Three lower bounds compared for a quadratic-plus-quartic potential in three dimensions

(a) A particle in three dimensions has H = −∇² + V with V = r⁴/2 − r²/4 (ħ²/2m = 1). E₀ is its lowest energy. Bound E₀ by a solvable potential, by a factorization and by Temple's inequality.
(b) E₀ is its lowest energy with angular momentum ℓ = 3. The rest is as in (a).

Bounds are rounded outwards (lower ones down, upper ones up). Gaps, percentages and ratios of misses come from the rounded numbers as printed.

(a) The ground state has no node, so work among radial states. Here ∇²ψ = ψ″ + 2ψ′/r, with weight r².

The harmonic potential V₀ = r² has levels eₙ = 4n + 3. Since
  V − V₀ + 25/32 = r⁴/2 − 5r²/4 + 25/32 = (1/2)(r² − 5/4)² ≥ 0
min–max gives E₀ ≥ 3 − 25/32 = 71/32.

For real W(r), integrating ‖ψ′ + Wψ‖² by parts gives H = A†A + U, with A = d/dr + W and U = V + div W − W², where div W = W′ + 2W/r (it is enough to treat ψ that vanish near r = 0). As A†A ≥ 0, E₀ ≥ inf U, and a number lies under U if the difference can be written with no negative term. With W = kr² + br + a, U = (1/2 − k²)r⁴ − 2bkr³ − (2ak + b² + 1/4)r² + (4k − 2ab)r + 3b − a² + 2a/r, and inf U is largest near a = 0.162, b = 0.430 and k = 0.521. For W = 21r²/40 + 2r/5 + 3/16,
  div W = 21r/10 + 6/5 + 3/(8r) and W² = 441r⁴/1600 + 21r³/50 + 571r²/1600 + 3r/20 + 9/256
  U = 359r⁴/1600 − 21r³/50 − 971r²/1600 + 39r/20 + 1491/1280 + 3/(8r)
  r(U − 107/40) = 359r⁵/1600 − 21r⁴/50 − 971r³/1600 + 39r²/20 − 1933r/1280 + 3/8 = (r − 4/3)²[(r − 2/3)²(359r/1600 + 243/512) + 37r²/12800 + 31r/921600] + 35r³/12288 + 187r²/345600 ≥ 0
so E₀ ≥ 107/40 = 2.675.

Let E₁ be the next level in this sector. The harmonic potential V₀ = 9r²/4 has levels eₙ = (3/2)(4n + 3). Since
  V − V₀ + 25/8 = r⁴/2 − 5r²/2 + 25/8 = (1/2)(r² − 5/2)² ≥ 0
min–max gives E₁ ≥ 21/2 − 25/8 = 59/8. If E₁ ≥ ρ, then (H − E₀)(H − ρ) ≥ 0, so a state of mean energy η < ρ and variance σ² gives Temple's bounds η − σ²/(ρ − η) ≤ E₀ ≤ η.

For ψ = φ = e^(−5r²/8), (H − 15/4)ψ = (r⁴/2 − 29r²/16)φ. Averaging over the normalized φ², ⟨rⁿ⁺²⟩/⟨rⁿ⟩ = 2(n + 3)/5, so ⟨r²⟩ = 6/5, ⟨r⁴⟩ = 12/5, ⟨r⁶⟩ = 168/25 and ⟨r⁸⟩ = 3024/125. Then
  (ψ, (H − 15/4)ψ) = ⟨r⁴/2 − 29r²/16⟩ = 6/5 − 87/40 = −39/40
  ‖(H − 15/4)ψ‖² = ⟨r⁸/4 − 29r⁶/16 + 841r⁴/256⟩ = 756/125 − 609/50 + 2523/320 = 14019/8000
so η = 15/4 − 39/40 = 111/40 and σ² = 14019/8000 − (39/40)² = 3207/4000. Thus E₀ ≥ 111/40 − (3207/4000)/(59/8 − 111/40) = 47853/18400 > 2.600.

So 2.675 ≤ E₀ ≤ 2.775, a gap of 3.6% of the zero-point energy (2.76). Numerically (uncertified) E₀ ≈ 2.7243. On the same scale the lower bounds 2.218, 2.675 and 2.600 miss it by 18%, 1.8% and 4.5%, and the upper by 1.8%. Here the factorization comes 0.1243/0.0493 ≈ 2.5 times closer than Temple's inequality.

(b) Writing ψ = r³Yf(r), with Y a spherical harmonic, makes f a radial function in 9 dimensions, with ∇²f = f″ + 8f′/r and weight r⁸.

The harmonic potential V₀ = 9r²/4 has levels eₙ = (3/2)(4n + 9). Since
  V − V₀ + 25/8 = r⁴/2 − 5r²/2 + 25/8 = (1/2)(r² − 5/2)² ≥ 0
min–max gives E₀ ≥ 27/2 − 25/8 = 83/8.

For real W(r), integrating ‖f′ + Wf‖² by parts gives H = A†A + U, with A = d/dr + W and U = V + div W − W², where div W = W′ + 8W/r (it is enough to treat f that vanish near r = 0). With W = br² + a, U = (1/2 − b²)r⁴ − (2ab + 1/4)r² + 10br − a² + 8a/r, and inf U is largest near a = 0.843 and b = 0.693. For W = 11r²/16 + 7/8,
  div W = 55r/8 + 7/r and W² = 121r⁴/256 + 77r²/64 + 49/64
  U = 7r⁴/256 − 93r²/64 + 55r/8 − 49/64 + 7/r
  r(U − 4247/384) = 7r⁵/256 − 93r³/64 + 55r²/8 − 4541r/384 + 7 = (r − 5/3)²[(r − 3)²(7r/256 + 49/192) + 23r/384 + 655/3072] + (761/27648)(r − 1)² ≥ 0
so E₀ ≥ 4247/384 > 11.059.

The harmonic potential V₀ = 4r² has levels eₙ = 2(4n + 9). Since
  V − V₀ + 289/32 = r⁴/2 − 17r²/4 + 289/32 = (1/2)(r² − 17/4)² ≥ 0
min–max gives E₁ ≥ 26 − 289/32 = 543/32 > 50/3.

For f = φ = e^(−11r²/12), (H − 33/2)f = (r⁴/2 − 65r²/18)φ. Averaging over the normalized φ², ⟨rⁿ⁺²⟩/⟨rⁿ⟩ = 3(n + 9)/11, so ⟨r²⟩ = 27/11, ⟨r⁴⟩ = 81/11, ⟨r⁶⟩ = 3159/121 and ⟨r⁸⟩ = 142155/1331. Then
  (f, (H − 33/2)f) = ⟨r⁴/2 − 65r²/18⟩ = 81/22 − 195/22 = −57/11
  ‖(H − 33/2)f‖² = ⟨r⁸/4 − 65r⁶/18 + 4225r⁴/324⟩ = 142155/5324 − 22815/242 + 4225/44 = 75725/2662
so η = 33/2 − 57/11 = 249/22 and σ² = 75725/2662 − (57/11)² = 4247/2662. Thus E₀ ≥ 249/22 − (4247/2662)/(50/3 − 249/22) > 11.019.

So 11.059 ≤ E₀ ≤ 11.319, a gap of 2.3% of the height above the bottom of the well (11.2). Numerically (uncertified) E₀ ≈ 11.1897. On the same scale the lower bounds 10.375, 11.059 and 11.019 miss it by 7.3%, 1.2% and 1.5%, and the upper by 1.2%. Here the factorization comes 0.1707/0.1307 ≈ 1.3 times closer than Temple's inequality.